Order of two Bloch levels at k = (1/2, 0, 1) in a base-centred orthorhombic lattice with space group Aem2

A particle in the infinite continuum has H = −∇² + V, with

V = −0.5 C₁ + 1.5 C₂ − 0.8 C₃
C₁ = sin 2z
C₂ = sin x sin y sin z
C₃ = cos x sin 2z

The coordinates are the phases bᵢ·r of the conventional cell's reciprocal basis, so ∇² = ∂x² + 1.5∂y² + 0.5∂z², with energies in units of ħ²b₁²/2m. Reciprocal vectors G = (h, j, l) have integer entries with j + l even, and |G|² = h² + 1.5j² + 0.5l².

At Bloch vector k = (1/2, 0, 1), sector A is odd under (x, y, z) → (−x, y + π, z) and (x, −y + π, z). Sector B is even under (−x, y + π, z), and odd under (x, −y + π, z). Bound their lowest levels, E_A and E_B, and Δ = E_B − E_A.

Bounds are rounded outwards (lower ones down, upper ones up). Percentages and bounds on Δ come from the printed numbers.

Term by term V ≥ −(0.5×1 + 1.5×1 + 0.8×1) = −2.8, and subdividing the cell proves V ≥ v = −1.92.

Sector A has symmetrized waves of kinetic energy 1.75, 3.75, 3.75, …, of which twelve are needed.

function | kinetic energy t | mean square
f₁ = cos(x/2) cos y | 1.75 | 1/4
f₂ = cos(3x/2) cos y | 3.75 | 1/4
f₃ = cos(x/2) cos y sin 2z | 3.75 | 1/8
f₄ = cos(3x/2) cos y sin 2z | 5.75 | 1/8
f₅ = sin(x/2) sin 2y cos z | 6.75 | 1/8
f₆ = sin(x/2) sin 2y sin z | 6.75 | 1/8
f₇ = sin(3x/2) sin 2y cos z | 8.75 | 1/8
f₈ = sin(3x/2) sin 2y sin z | 8.75 | 1/8
f₉ = cos(x/2) cos y cos 4z | 9.75 | 1/8
f₁₀ = sin(x/2) sin 2y cos 3z | 10.75 | 1/8
f₁₁ = cos(3x/2) cos y cos 4z | 11.75 | 1/8
f₁₂ = sin(3x/2) sin 2y cos 3z | 12.75 | 1/8

C₁f₁ = f₃
C₂f₁ = (1/4) f₆ + (1/4) f₈
C₃f₁ = (1/2) f₃ + (1/2) f₄
Vf₁ = −0.9 f₃ − 0.4 f₄ + 0.375 f₆ + 0.375 f₈
C₁f₃ = (1/2) f₁ − (1/2) f₉
C₂f₃ = (1/8) f₅ + (1/8) f₇ − (1/8) f₁₀ − (1/8) f₁₂
C₃f₃ = (1/4) f₁ + (1/4) f₂ − (1/4) f₉ − (1/4) f₁₁
Vf₃ = −0.45 f₁ − 0.2 f₂ + 0.1875 f₅ + 0.1875 f₇ + 0.45 f₉ − 0.1875 f₁₀ + 0.2 f₁₁ − 0.1875 f₁₂

So f₁ has energy θ = 1.75, and squared couplings (after normalization) w₃ = 0.9²/2 = 0.405, w₄ = 0.4²/2 = 0.08, w₆ = 0.375²/2 = 0.0703125 and w₈ = 0.375²/2 = 0.0703125. Orthogonal to f₁ and f₃, H ≥ t + v ≥ 3.75 − 1.92 = 1.83. So E = 1.477 is a lower bound if the Schur complement of H − E on f₁ and f₃ is nonnegative. Each other function lowers that by at most the product of its couplings over t + v − E, which leaves 1/4 × [[a, b], [b, c]], with
a = 0.273 − 0.08/2.353 − 0.0703125/3.353 − 0.0703125/5.353 ≥ 0.2048
c = 1.1365 − 0.04/0.353 − (9/512)/3.353 − (9/512)/5.353 − 0.10125/6.353 − (9/512)/7.353 − 0.02/8.353 − (9/512)/9.353 ≥ 0.992
b = −0.45
As a > 0 and ac ≥ b², E_A ≥ 1.477. From above, f₁ + u f₃ has energy (1.75 − 0.9 u + 1.875 u²)/(1 + 0.5 u²), and u = 0.41 gives E_A ≤ 1.565.

Sector B starts at t = 1.75, 3.75, 3.75, …, of which 14 are needed.

function | t | mean square
g₁ = sin(x/2) cos y | 1.75 | 1/4
g₂ = sin(3x/2) cos y | 3.75 | 1/4
g₃ = sin(x/2) cos y sin 2z | 3.75 | 1/8
g₄ = sin(3x/2) cos y sin 2z | 5.75 | 1/8
g₅ = cos(x/2) sin 2y sin z | 6.75 | 1/8
g₆ = cos(x/2) sin 2y cos z | 6.75 | 1/8
g₇ = sin(5x/2) cos y | 7.75 | 1/4
g₈ = cos(3x/2) sin 2y sin z | 8.75 | 1/8
g₉ = sin(x/2) cos y cos 4z | 9.75 | 1/8
g₁₀ = cos(x/2) sin 2y cos 3z | 10.75 | 1/8
g₁₁ = sin(3x/2) cos y cos 4z | 11.75 | 1/8
g₁₂ = cos(5x/2) sin 2y cos z | 12.75 | 1/8
g₁₃ = sin(5x/2) cos y cos 4z | 15.75 | 1/8
g₁₄ = cos(5x/2) sin 2y cos 3z | 16.75 | 1/8

C₁g₁ = g₃
C₂g₁ = (1/4) g₅ − (1/4) g₈
C₃g₁ = −(1/2) g₃ + (1/2) g₄
Vg₁ = −0.1 g₃ − 0.4 g₄ + 0.375 g₅ − 0.375 g₈
C₁g₄ = (1/2) g₂ − (1/2) g₁₁
C₂g₄ = (1/8) g₆ − (1/8) g₁₀ − (1/8) g₁₂ + (1/8) g₁₄
C₃g₄ = (1/4) g₁ + (1/4) g₇ − (1/4) g₉ − (1/4) g₁₃
Vg₄ = −0.2 g₁ − 0.25 g₂ + 0.1875 g₆ − 0.2 g₇ + 0.2 g₉ − 0.1875 g₁₀ + 0.25 g₁₁ − 0.1875 g₁₂ + 0.2 g₁₃ + 0.1875 g₁₄

Here θ = 1.75, and w₃ = 0.1²/2 = 0.005, w₄ = 0.4²/2 = 0.08, w₅ = 0.375²/2 = 0.0703125 and w₈ = 0.375²/2 = 0.0703125. Keeping g₁ and g₄, with E = 1.66 below 3.75 − 1.92:
a = 0.09 − 0.005/0.17 − 0.0703125/3.17 − 0.0703125/5.17 ≥ 0.0248
c = 2.045 − 0.0625/0.17 − (9/512)/3.17 − 0.04/4.17 − 0.02/6.17 − (9/512)/7.17 − 0.03125/8.17 − (9/512)/9.17 − 0.02/12.17 − (9/512)/13.17 ≥ 1.6478
b = −0.2
As a > 0 and ac ≥ b², E_B ≥ 1.66. From above, g₁ + u g₄ has energy (1.75 − 0.4 u + 2.875 u²)/(1 + 0.5 u²), and u = 0.1 gives E_B ≤ 1.731.

So far 0.095 ≤ Δ ≤ 0.254, which already puts A lower. Now let P project on a sector's n functions of least kinetic energy, listed above or not. Ritz's upper bound ignores the rest. Schur's lower bound keeps the couplings to them, but lowers V to −1.92 among them. Aronszajn's lowers W = V + 1.92 ≥ 0 to WP(PWP)⁻¹PW, and also bounds the second level, which Temple's inequality needs.

sector | n | Ritz (upper) | Schur | Aronszajn | Temple | (upper − best lower)/splitting | time
A | 1 | 1.75 | 1.11 | 1.22 | −6.08 | 287% | 4 ms
A | 4 | 1.562 | 1.491 | 1.495 | 1.431 | 36% | 3 ms
A | 9 | 1.531 | 1.513 | 1.513 | 1.478 | 9.7% | 4 ms
A | 23 | 1.51726 | 1.51709 | 1.51709 | 1.51626 | 0.092% | 5 ms
A | 54 | 1.51711582 | 1.51711496 | 1.51711497 | 1.51710627 | 0.00046% | 10 ms
B | 1 | 1.750 | 1.649 | 1.654 | −1.071 | 52% | 3 ms
B | 4 | 1.748 | 1.671 | 1.676 | 1.606 | 39% | 4 ms
B | 9 | 1.713 | 1.697 | 1.698 | 1.668 | 8.1% | 3 ms
B | 23 | 1.70190 | 1.70172 | 1.70172 | 1.70067 | 0.097% | 6 ms
B | 54 | 1.70174588 | 1.70174549 | 1.70174549 | 1.70174098 | 0.00021% | 9 ms

Hence 0.18462967 ≤ Δ ≤ 0.18463091, and A is lower. Among all the levels at this k (uncertified), E_A is band 5 and E_B is band 8.

First-order perturbation theory gives Δ = 0, missing the splitting. Second order gives 1.75 − 0.405/2 − 0.08/4 − 0.0703125/5 − 0.0703125/7 ≈ 1.50339 for A, which is provably too low, by about 7.4% of |Δ|. For B it gives 1.75 − 0.005/2 − 0.08/4 − 0.0703125/5 − 0.0703125/7 ≈ 1.70339, which is provably too high, by about 0.89% of |Δ|.

Against E_A ≈ 1.51712, at n = 9 the Ritz value, 1.53069, is 0.01357 too high and the Schur bound, 1.51310, is 0.00402 too low. The omitted part of the state has mean kinetic energy 9.2 and mean potential −0.3 (uncertified), where the bound assumes −1.92. Giving every omitted function the least of their kinetic energies, 8.75, makes the Schur bound 1.51159, which multiplies its error by 1.4. Using the floor −2.8 instead makes the Schur bound 1.50983, which multiplies its error by 1.8.